Random isotopes in a harmonic hexagonal close-packed lattice: the zero-point energy

Atoms of mass 1 on the infinite hexagonal close-packed lattice have one displacement x each. A site has 6 in-plane bonds and 6 interlayer bonds. A bond costs ½K(x_i − x_j)², with K = 1 (in-plane) and 1 (interlayer), and each site has a tether ½x². Independently, with probability 3/4, each atom has its mass multiplied by 1/2.
Bound the quantum ground-state energy per atom, e, with ħ = 1.

Bounds and ranges, including those in percent, are rounded outwards (lower ends down, upper ends up). Gaps and other percentages come from the printed bounds.

Let ξ = 1 or 2 be the factor on an atom's inverse mass, so that ξ_k = ⟨ξᵏ⟩ = 7/4, 13/4, 25/4, 49/4, 97/4. With D the force-constant matrix in mass-weighted coordinates, e = ½ tr √D per atom. This is 1.781511 to 1.781512 if every ξ = 1, and 2.519437 to 2.519438 if every ξ = 2. It is jointly concave in the ξ's and, as a trace norm, jointly convex in their square roots. By Jensen's inequality, the uniform crystal with ξ = 7/4 gives e ≤ 2.35672, and that with ξ = 1.717 ≤ ⟨√ξ⟩² gives e ≥ 2.33439. The latter is also the energy of two pure domains, up to rounding, and in that form e ≥ 1/4 × 1.781511 + 3/4 × 2.519437 ≥ 2.33495.

At most μ₀ = 1 mode per atom can have ω > 0. The moments μ_k = tr Dᵏ per atom are sums over closed walks on the atoms. Staying has the weight 13/m, and stepping along a bond −K/m. Using one atom j times brings a factor ξ_j:
μ₁ = 13ξ₁ = 91/4
μ₂ = 169ξ₂ + 12ξ₁² = 586
μ₃ = 2197ξ₃ + 468ξ₁ξ₂ − 48ξ₁³ = 64543/4
μ₄ = 28561ξ₄ + 8112ξ₁ξ₃ + 4068ξ₂² − 2232ξ₁²ξ₂ + 264ξ₁⁴ = 14778437/32
μ₅ = 371293ξ₅ + 131820ξ₁ξ₄ + 132600ξ₂ξ₃ − 31980ξ₁²ξ₃ − 32220ξ₁ξ₂² + 14760ξ₁³ξ₂ − 1680ξ₁⁵ = 866880991/64

Now 2e sums ω over the modes, and μ_k sums ω²ᵏ. By Hölder's inequality, e ≤ ½√(μ₀μ₁) ≤ 2.3849 and e ≥ ½√(μ₁³/μ₂) ≥ 2.2412. Polynomials that are nonnegative for ω ≥ 0 and have no odd power beyond ω, summed over the modes, do better:
(ω − 4)²(ω − 5)²(ω² + 18ω + 101) = ω⁶ − 102ω⁴ + 6141ω² − 29160ω + 40400 ≥ 0, so 58320e ≤ 40400μ₀ + 6141μ₁ − 102μ₂ + μ₃, or e ≤ 2.3401.
ω(ω − 4)²(ω − 6)²(31ω³ + 620ω² + 4444ω + 12000) = 31ω⁸ − 3368ω⁶ + 137968ω⁴ − 3200256ω² + 6912000ω ≥ 0, so 13824000e ≥ 3200256μ₁ − 137968μ₂ + 3368μ₃ − 31μ₄, or e ≥ 2.3137.

Such polynomials with n double roots need the moments up to μ_2n, and the best roots are Gauss nodes. The moments are exact, from an expansion in the fluctuations of ξ with the listed number of terms.
n | μ_2n/μ_(2n−1) | terms | e ≥ | e ≤ | gap/upper bound | seconds from n − 1 to n
2 | 28.6 | 2254 | 2.3227 | 2.3386 | 0.68% | 0.007
3 | 29.8 | 33816 | 2.3322 | 2.3359 | 0.16% | 0.06
4 | 30.5 | 466000 | 2.33439 | 2.33542 | 0.044% | 1
The moments haven't caught up with the lower bound from uniform crystals, and 2.33495 ≤ e ≤ 2.33542.

The random mixture lies at most 0.020% above two pure domains. At other probabilities, with n = 3 or the domains for the lower bound:
probability | μ₁ | μ₂ | e ≥ | e ≤ | excess over domains
0.1 | 14.3 | 234.22 | 1.85530 (domains) | 1.85613 | at most 0.045%
0.25 | 16.25 | 314.5 | 1.96599 (domains) | 1.96708 | at most 0.056%
0.5 | 19.5 | 449.5 | 2.15047 (domains) | 2.15171 | at most 0.058%
0.9 | 24.7 | 668.62 | 2.44564 (domains) | 2.44626 | at most 0.026%